Certified correlations of the spin-(5/2, ½, ½) Heisenberg diamond chain

Each cell n ∈ ℤ has spins aₙ, bₙ and cₙ of lengths 5/2, ½ and ½ (ħ = 1), and

H = Σₙ [aₙ·bₙ + aₙ·cₙ + bₙ·aₙ₊₁ + cₙ·aₙ₊₁ + 1.5 bₙ·cₙ].

Bound the mean of O = aₙ·bₙ₊₁, averaged over n, in every ground state, and then other correlations.

Bounds are rounded outwards (lower ones down, upper ones up). Widths come from the printed bounds.

The spectrum of O runs from −1.75 to 1.25. A matrix-product state of bond dimension χ = 48 has energy at most U = −5.5382 per cell. A ground state of H is a trial state for H + tΣₙO, so if that operator's energy is at least L(t), then t⟨O⟩ ≥ L(t) − U.

For t = 2, that operator is the sum of the translates of

K = 0.35 a₁·b₁ + 0.65 a₂·b₂ + a₁·c₁ + b₁·a₂ + c₁·a₂ + 1.5 b₁·c₁ + 2 a₁·b₂.

The lowest sectors of K begin at −6.539 for total spin 3/2, −7.671 for 5/2 and −8.876 for 7/2. So ⟨O⟩ ≥ (−8.876 + 5.5382)/2 ≥ −1.669.

For t = −0.25, take

K = 0.86 a₁·b₁ + 0.14 a₂·b₂ + 0.87 a₁·c₁ + 0.13 a₂·c₂ + b₁·a₂ + c₁·a₂ + 4.95 b₁·c₁ − 3.45 b₂·c₂ − 0.25 a₁·b₂.

The lowest sectors of K begin at −5.339 for total spin 1, −5.294 for 2, −5.345 for 3 and −5.348 for 4. So ⟨O⟩ ≤ (−5.348 + 5.5382)/(−0.25) ≤ −0.760.

Averaged over translations, any state's density matrix on the consecutive sites a₁, b₁, c₁, a₂, b₂, c₂, a₃, b₃ (written a₁…b₃) has equal marginals on its first and last five spins. Minimizing the energy over all such matrices, at round values of t picked with hindsight from the optimization below, gives:

t | L(t) | ⟨O⟩
−0.5 | −5.152 | ≤ −0.772
−0.2 | −5.3690 | ≤ −0.846
−0.1 | −5.4616 | ≤ −0.766
0.2 | −5.7970 | ≥ −1.294
0.5 | −6.173 | ≥ −1.270
1 | −6.859 | ≥ −1.321

With t optimized for each side, and shown rounded, the interval closes as follows. Each row rests on separate certificates, which are not printed. Widths are fractions of the operator's spectral range.

best cluster tried of each length, by L(0) | L(0) | best t (lower, upper) | ⟨O⟩ | width | time
a₁…b₂ | −5.62501 | 1.42, −0.20398 | −1.666 to −0.583 | 36% | 0.3 s
a₁…c₂ | −5.62501 | 1.42, −0.229 | −1.665 to −0.782 | 29% | 0.5 s
a₁…a₃ | −5.580 | 0.4317, −0.3167 | −1.269 to −0.817 | 15% | 1 s
a₁…b₃ | −5.568 | 0.379, −0.232 | −1.263 to −0.848 | 14% | 7 s

Without any U, a₁…b₃ allows −1.75 to 1.25; with U = −4.62499 (χ = 1), −1.729 to 0.726; with U = −5.28 (χ = 2), −1.542 to −0.259; with U = −5.5345 (χ = 4), −1.273 to −0.833.

The same method bounds other means. The last two columns, from the density matrix that gives L(0) and from the trial state, are uncertified.

operator | spectral range | proved on a₁…b₃ | width | at L(0) | trial state
aₙ·bₙ | 3 | −1.598 to −1.336 | 8.7% | −1.481 | −1.478
bₙ·cₙ | 1 | 0.2419 to 0.25 | 0.81% | 0.2498 | 0.2500
cₙ·bₙ₊₁ | 1 | 0.182 to 0.239 | 5.7% | 0.219 | 0.215
aₙ·aₙ₊₁ | 15 | 5.824 to 6.151 | 2.2% | 6.025 | 5.892
aₙ·bₙ₊₁ | 3 | −1.263 to −0.848 | 14% | −1.097 | −1.022
cₙ·bₙ₊₂ | 1 | 0.094 to 0.239 | 15% | 0.218 | 0.175
aₙ·aₙ₊₂ | 15 | 5.109 to 6.112 | 6.7% | 5.940 | 5.460

These averages over n have consequences. The spins aₙ and bₙ are entangled for at least some n, as −1.336 < −1.25, the limit for separable states. The term 1.5 bₙ·cₙ has a positive mean energy, at least 0.362.